Binary alloy on the fcc lattice, with V₁, V₂ and V₃

The infinite fcc lattice consists of the integer points (x, y, z) with x + y + z even, with metric R² = x² + y² + z². Each site has an occupation n = 0 or 1, and H = Σ V nᵢnⱼ, counting each pair once, with couplings labelled by symmetry class. A solute atom has n = 1, and a host atom n = 0.

class | R² | example | pairs per site
1 | 2 | (0,0,0) to (1,1,0) | 6
2 | 4 | (0,0,0) to (2,0,0) | 3
3 | 6 | (0,0,0) to (2,1,1) | 12

Bound the least energy per site E₀ at each concentration θ from 0 to 1/4, for (V₁, V₂, V₃) = (3, 2, 1).

With spatial averages θ = ⟨n⟩ and P = ⟨nᵢnⱼ⟩, the energy per site is E = 6V₁P₁ + 3V₂P₂ + 12V₃P₃. An inequality that holds in every state of a small cluster can be averaged over all the cluster's symmetry images. That makes it a linear constraint on these moments in any configuration, periodic or not. Below, a, b, c, … are the values on a cluster's sites, in order, and brackets give the classes of their pairs. Coexisting domains of two structures attain the chord between their points (θ, E). Kanamori's method proves a chord to be E₀ by writing E minus the chord as a sum of nonnegative terms.

For (3, 2, 1), E = 18P₁ + 6P₂ + 12P₃. A search of periodic cells suggests these structures, with moments (θ, P₁, P₂, P₃):
I: the pure host; (0, 0, 0, 0); E = 0
II: solute atoms only at (0,0,0), with periods (2,2,0), (2,0,2), (0,2,2) (8-site cell, space group Fm-3m); (1/8, 0, 0, 0); E = 0
III: solute atoms only at (0,0,0), with periods (1,0,1), (1,2,−1), (−1,2,1) (4-site cell, space group Cmmm); (1/4, 1/24, 0, 1/24); E = 5/4

Chord I–II is exact, as E = 18P₁ + 6P₂ + 12P₃ ≥ 0.
On the 8-site cluster a (1,0,−1), b (1,−1,0), c (0,0,0), d (2,0,0), e (1,1,0), f (0,−1,1), g (1,0,1), k (0,1,1) [ab, ac, ad, ae, bc, bd, bf, bg, ce, cf, cg, ck, de, dg, eg, ek, fg, gk in class 1; ag, be, cd, fk in 2; af, ak, bk, df, dk, ef in 3], the integer N = a+b+c+d+e+f+g+k has ⟨N⟩ = 8θ and ⟨N²⟩ = 8θ + 36P₁ + 8P₂ + 12P₃, so (N−1)(N−2) ≥ 0 gives L₁ = 1 − 8θ + 18P₁ + 4P₂ + 6P₃ ≥ 0.
On the 15-site cluster a (1,0,−1), b (0,1,−1), c (2,1,−1), d (1,2,−1), e (0,0,0), f (2,0,0), g (−1,1,0), k (1,1,0), l (3,1,0), m (0,2,0), o (2,2,0), p (1,0,1), r (0,1,1), s (2,1,1), t (1,2,1), add these lines, whose means follow the arrows:
  −4(g + l) − 6(a + b + c + d + e + f + m + o + p + r + s + t) − 12k → −92θ
  6(ak + bk + ck + dk + ek + fk + km + ko + kp + kr + ks + kt) + 4(be + bg + bm + cf + cl + co + eg + er + fl + fs + gm + gr + lo + ls + mr + os) + 2(ab + ac + ae + af + bd + cd + dm + do + ep + fp + mt + ot + pr + ps + rt + st) → 168P₁
  4(br + cs + em + fo + gk + kl) + 3(ad + ap + dt + pt) + 2(bc + ef + mo + rs) → 44P₂
  4(am + ao + ar + as + bp + bt + cp + ct + de + df + dr + ds + et + ft + mp + op) + 2(ag + al + bf + bo + ce + cm + dg + dl + es + fr + gp + gt + lp + lt + ms + or) → 96P₃
Over 2¹⁵ states the least sum is −12, so L₂ = 3 − 23θ + 42P₁ + 11P₂ + 24P₃ ≥ 0.
On a cluster of 18 sites, optimized weights (not listed), checked on all 2¹⁸ states, give L₃ = 15 − 118θ + 204P₁ + 63P₂ + 156P₃ ≥ 0.
Chord II–III is not proved: E − (10θ − 23/18) = (1/9)L₁ + (1/9)L₂ + (1/18)L₃ + (5/6)P₂ ≥ 0 falls 1/36 short, at moments (11/54, 1/36, 0, 7/324) for which no structure was found.

The formation energies E − 36θ are −9/2 (II) and −31/4 (III). A linear program at fixed θ also bounds E₀, starting from the range that the one-site moment leaves each term alone (Fréchet's inequalities). The table gives its bound at the θ of II and III as larger clusters are admitted, and the worst gap there, relative to the 1 by which III beats a random arrangement with the same θ, which has E = 9/4.

θ | 1/8 | 1/4 | gap
each term alone (Fréchet) | 0 | 0 | 125%
plus L on ≤ 8 sites | 0 | 1 | 25%
plus L on ≤ 15 sites | 0 | 33/28 | 7.1%
plus L on ≤ 18 sites | 0 | 113/92 | 2.2%

The searches whose results were kept took 2 s.